Casimir bounds for Fe₆Ni as a pair of butterflies sharing a wing tip

Sites 1…5, 7 are Fe³⁺ (s = 5/2); site 6 is Ni²⁺ (s = 1). H = Σ J Sᵢ·Sⱼ over 10 bonds (model values, cm⁻¹):
J = 60 on 1–2
J = 50 on 1–3, 1–4, 2–3, 2–4, 4–5, 5–7
J = 40 on 5–6
J = 30 on 4–6, 6–7
Bound E₀, the lowest of its 139,968 energies, by splitting H into solvable pieces.

Bounds are rounded outwards (lower ones down, upper ones up). Gaps, the slack and its shares come from the printed numbers.

If H is a sum of pieces, E₀ is at least the sum of their lowest eigenvalues. S(A) sums the spins on the sites A, so S(A)² = Σ s(s+1) + 2Σ Sᵢ·Sⱼ. Two such spins of sizes a and b, coupled to c (written a ⊗ b → c), have S(A)·S(B) = [c(c+1) − a(a+1) − b(b+1)]/2. Images are under (1 2).

Minimizing each bond, E₀ ≥ −60×(5/2)×(5/2 + 1) − 6×50×(5/2)×(5/2 + 1) − 2×30×1×(5/2 + 1) − 40×1×(5/2 + 1) = −3500. That would need S₄·S(1,2,5,6) = −3×8.75 − 3.5 = −29.75, below its minimum −23.75.

A star is a site with some of its neighbours. A linear program shares the couplings among stars:
  20 S₄·S(1,2,5,6) ≥ −20×(5/2)×(17/2 + 1) = −475
  30 S₁·S(2,3,4) ≥ −30×(5/2)×(15/2 + 1) = −637.5; likewise S₂·S(1,3,4)
  30 S₅·S(4,6,7) ≥ −30×(5/2)×(6 + 1) = −525
  10 S₆·S(4,5,7) ≥ −10×1×(15/2 + 1) = −85
  20 S₃·S(1,2) ≥ −20×(5/2)×(5 + 1) = −300
  20 S₇·S(5,6) ≥ −20×(5/2)×(7/2 + 1) = −225
Pairs in several pieces get their full J: 2×30 = 60 on 1–2; 30 + 20 = 50 on 1–3, 1–4, 4–5, 5–7; 20 + 10 = 30 on 4–6, 6–7; 30 + 10 = 40 on 5–6 (and pairs equivalent by symmetry). So E₀ ≥ −475 − 2×637.5 − 525 − 85 − 300 − 225 = −2885. No weights do better: ⟨Sᵢ·Sⱼ⟩ = −6.25 on 1–2, 4–5; −7.5 on 1–3, 1–4, 2–3, 2–4; −2.5 on 4–6; −3 on 5–6, 6–7; −8.25 on 5–7 obeys all such inequalities at this energy. But it makes S(1,2,3)² = 26.25 + 2×(−6.25 − 2×7.5) = −16.25, below its minimum 0.75.

Adding triangles:
  20 S₄·S(1,2,5) ≥ −20×(5/2)×(15/2 + 1) = −425
  20 S₄·S(1,2,6) ≥ −20×(5/2)×(6 + 1) = −350
  25 S(1,2,3)² ≥ 25×(1/2)×(3/2) = 18.75
  5 S(1,2,4)² ≥ 5×(1/2)×(3/2) = 3.75
  5 S(4,5,6)² ≥ 0
  20 S₅·S(4,7) ≥ −20×(5/2)×(5 + 1) = −300
  15 S(5,6,7)² ≥ 0
Pairs in several pieces get their full J: 50 + 10 = 60 on 1–2; 2×20 + 10 = 50 on 1–4, 4–5; 20 + 10 = 30 on 4–6; 30 + 10 = 40 on 5–6; 30 + 20 = 50 on 5–7. Subtract the squares' s(s+1) terms, 130×8.75 + 20×2 = 1177.5. So E₀ ≥ −425 − 350 + 18.75 + 3.75 − 300 − 1177.5 = −2230. Bicliques such as S(1,2)·S(3,4) gain nothing.

S(A)², S(B)² and S(A)·S(B) commute, so mixed pieces are solvable too, bonded or not:
  50 S(1,2)·S(3,4) + 30 S(1,2)² is least at 5 ⊗ 5 → 0: 50×(−30) + 30×30 = −600
  30 S(4,7)·S(5,6) + 20 S(5,6)² is least at 5 ⊗ 7/2 → 3/2: 30×(−21) + 20×15.75 = −315
  20 S₅·S(4,7) ≥ −20×(5/2)×(5 + 1) = −300
Pairs in several pieces get their full J: 30 + 20 = 50 on 4–5, 5–7. Subtract the squares' s(s+1) terms, 80×8.75 + 20×2 = 740. So E₀ ≥ −600 − 315 − 300 − 740 = −1955.

Any state's mean energy bounds E₀ from above. A collinear state with 3, 4, 7 down frustrates 1–2, 5–6 and gives −6×312.5 − 2×75 + 100 + 375 = −1550. In a coupled state Sᵢ acts as gᵢS(A) (projection theorem), with g = 1 at first. Joining A to B adds the energy K times the product S(A)·S(B), where K = Σ J gᵢgⱼ over the bonds between them:
  Align S(4,7) to 5: g = 1/2.
  S₁ with S₂, 5/2 ⊗ 5/2 → 4: product (20 − 8.75 − 8.75)/2 = 1.25, K = 60, energy 75; g scales by 1/2 and 1/2.
  S(1,2) with S₆, 4 ⊗ 1 → 5: product (30 − 20 − 2)/2 = 4, K = 0, energy 0; g scales by (20 + 4)/30 = 4/5 and 1/5.
  S(4,7) with S₅, 5 ⊗ 5/2 → 5/2: product (8.75 − 30 − 8.75)/2 = −15, K = 2×50×(1/2) = 50, energy −750; g scales by (30 − 15)/8.75 = 12/7 and −5/7.
  S₃ with S(4,5,7), 5/2 ⊗ 5/2 → 5: product (30 − 8.75 − 8.75)/2 = 6.25, K = 0, energy 0; g scales by 1/2 and 1/2.
  S(1,2,6) with S(3,4,5,7), 5 ⊗ 5 → 0: product (0 − 30 − 30)/2 = −30, K = 2×50×(2/5)×(1/2) + 2×50×(2/5)×(3/7) + 2×30×(1/5)×(3/7) + 40×(−5/14)×(1/5) = 276/7, energy −8280/7.
So E₀ ≤ 75 − 750 − 8280/7 = −13005/7, with S = 0.

method | certified E₀ | relative gap to −1902.9
10 bonds | ≥ −3500.0 | 84%
+ 29 stars | ≥ −2885.0 | 52%
+ 4 triangles | ≥ −2230.0 | 17%
+ 2 bicliques | ≥ −2230.0 | 17%
3 pieces as above | ≥ −1955.0 | 2.7%
SDP, ⟨O†O⟩ ≥ 0 for O linear in the spins (16 moments, <0.1 s) | ≥ −2212.9 | 16%
SDP, O quadratic (167 moments, <0.1 s) | ≥ −1905.9 | 0.16%
collinear | ≤ −1550.0 | 19%
coupled | ≤ −1857.8 | 2.4%
matrix-product state (16 multiplets kept, S = 0, 0.6 s) | ≤ −1902.9 | 0

Uncertified ⟨Sᵢ·Sⱼ⟩, averaged over images, in the matrix-product state (coupled state in brackets): 1.25 (1.25) on 1–2, −6.12 (−6.00) on 1–3, −5.60 (−5.14) on 1–4, −6.83 (−7.50) on 4–5, −2.67 (−2.57) on 4–6, 2.49 (2.14) on 5–6, −7.80 (−7.50) on 5–7, −3.11 (−2.57) on 6–7. The last split's slack, −1902.9 + 1955 = 52.1, divides among its pieces by how far their means in that state (from unrounded correlations) exceed their minima:
piece | mean | minimum | share with images
50 S(1,2)·S(3,4) + 30 S(1,2)² | −572.7 | −600 | 52%
30 S(4,7)·S(5,6) + 20 S(5,6)² | −297.6 | −315 | 33%
20 S₅·S(4,7) | −292.7 | −300 | 14%
Rounding makes the shares total 99%.